Projector identities for a valence-bond solid on a tree of five sites

H is a sum over bonds i–j of polynomials in x = Sᵢ·Sⱼ (ħ = 1). Enclose its lowest eigenvalue E₀ for
  (a) spins 1/2, 3/2, 1/2, 1, 1/2, with 4x on 1–2, 2–3; 2x² + 9x on 2–4; x on 4–5
  (b) spins 1/2, 2, 1/2, 3/2, 1/2, with 2x on 1–2, 2–3; 2x² + 14x on 2–4; 4x on 4–5
  (c) spins 1, 5/2, 1, 3/2, 1, with 2x on 1–2, 2–3; 64x³ + 560x² + 1228x on 2–4; 2x on 4–5
  (d) spins 1/2, 3/2, 1/2, 1, 1/2, with 4x on 1–2, 2–3; 2x² + 7x on 2–4; x on 4–5

Bounds are rounded outwards (lower ones down, upper ones up). Percentages come from the rounded numbers as printed.

(a) On a bond of total spin S, x = [S(S+1) − sᵢ(sᵢ+1) − sⱼ(sⱼ+1)]/2, which gives each term's whole spectrum:
bonds | S | x | term
1–2, 2–3 | 1, 2 | −5/4, 3/4 | −5, 3
2–4 | 1/2, 3/2, 5/2 | −5/2, −1, 3/2 | −10, −7, 18
4–5 | 1/2, 3/2 | −1, 1/2 | −1, 1/2
The least values give E₀ ≥ 2·(−5) − 10 − 1 = −21.

Following Affleck, Kennedy, Lieb and Tasaki, split each spin s into 2s spins ½, put m singlets on each bond, and symmetrize each site. A bond then has S ≤ sᵢ + sⱼ − m. Expanding this state in coherent states shows that its ⟨x⟩ is (sᵢ + 1)(sⱼ + 1) times the mean of Ωᵢ·Ωⱼ for unit vectors with the weight Π(1 − Ωᵢ·Ωⱼ)ᵐ. On a bond in no loop, that mean is −m/(m + 2). In the valence-bond state,
  1–2, 2–3: m = 1 and S ≤ 1, so x = −5/4 and the term is −5
  2–4: m = 1 and S ≤ 3/2, so (2x + 5)(x + 1) = 2x² + 7x + 5 vanishes and the term is −5 + 2x, with ⟨x⟩ = 2·(5/2)·(−1/3) = −5/3
  4–5: m = 1 and S ≤ 1/2, so x = −1 and the term is −1
This gives ⟨H⟩ = 2·(−5) − 25/3 − 1 = −58/3 ≤ −19.3333.

Hence −21 ≤ E₀ ≤ −19.3333, a gap of 21% of the combined range of the leftover multiples of x (8). Numerically (uncertified) E₀ ≈ −19.6310, so the lower bound has 82% of the slack.

(b) The spectra are
bonds | S | x | term
1–2, 2–3 | 3/2, 5/2 | −3/2, 1 | −3, 2
2–4 | 1/2, 3/2, 5/2, 7/2 | −9/2, −3, −1/2, 3 | −45/2, −24, −13/2, 60
4–5 | 1, 2 | −5/4, 3/4 | −5, 3
The least values give E₀ ≥ 2·(−3) − 24 − 5 = −35.

In the valence-bond state,
  1–2, 2–3: m = 1 and S ≤ 3/2, so x = −3/2 and the term is −3
  2–4: m = 2 and S ≤ 3/2, so (2x + 9)(x + 3) = 2x² + 15x + 27 vanishes and the term is −27 − x, with ⟨x⟩ = (5/2)·3·(−1/2) = −15/4
  4–5: m = 1 and S ≤ 1, so x = −5/4 and the term is −5
This gives ⟨H⟩ = 2·(−3) − 93/4 − 5 = −137/4 = −34.25.

Hence −35 ≤ E₀ ≤ −34.25, a gap of 10% of the combined range of the leftover multiples of x (7.5). Numerically E₀ ≈ −34.2967, so the lower bound has 94% of the slack.

(c) The spectra are
bonds | S | x | term
1–2, 2–3 | 3/2, 5/2, 7/2 | −7/2, −1, 5/2 | −7, −2, 5
2–4 | 1, 2, 3, 4 | −21/4, −13/4, −1/4, 15/4 | −273, −273, −273, 15855
4–5 | 1/2, 3/2, 5/2 | −5/2, −1, 3/2 | −5, −2, 3
The least values give E₀ ≥ 2·(−7) − 273 − 5 = −292.

In the valence-bond state,
  1–2, 2–3: m = 2 and S ≤ 3/2, so x = −7/2 and the term is −7
  2–4: m = 1 and S ≤ 3, so (4x + 21)(4x + 13)(4x + 1) = 64x³ + 560x² + 1228x + 273 vanishes and the term is −273
  4–5: m = 2 and S ≤ 1/2, so x = −5/2 and the term is −5
This gives ⟨H⟩ = 2·(−7) − 273 − 5 = −292. The bounds meet, so E₀ = −292.

(d) The spectra are
bonds | S | x | term
1–2, 2–3 | 1, 2 | −5/4, 3/4 | −5, 3
2–4 | 1/2, 3/2, 5/2 | −5/2, −1, 3/2 | −5, −5, 15
4–5 | 1/2, 3/2 | −1, 1/2 | −1, 1/2
The least values give E₀ ≥ 2·(−5) − 5 − 1 = −16.

In the valence-bond state,
  1–2, 2–3: m = 1 and S ≤ 1, so x = −5/4 and the term is −5
  2–4: m = 1 and S ≤ 3/2, so (2x + 5)(x + 1) = 2x² + 7x + 5 vanishes and the term is −5
  4–5: m = 1 and S ≤ 1/2, so x = −1 and the term is −1
This gives ⟨H⟩ = 2·(−5) − 5 − 1 = −16. The bounds meet, so E₀ = −16.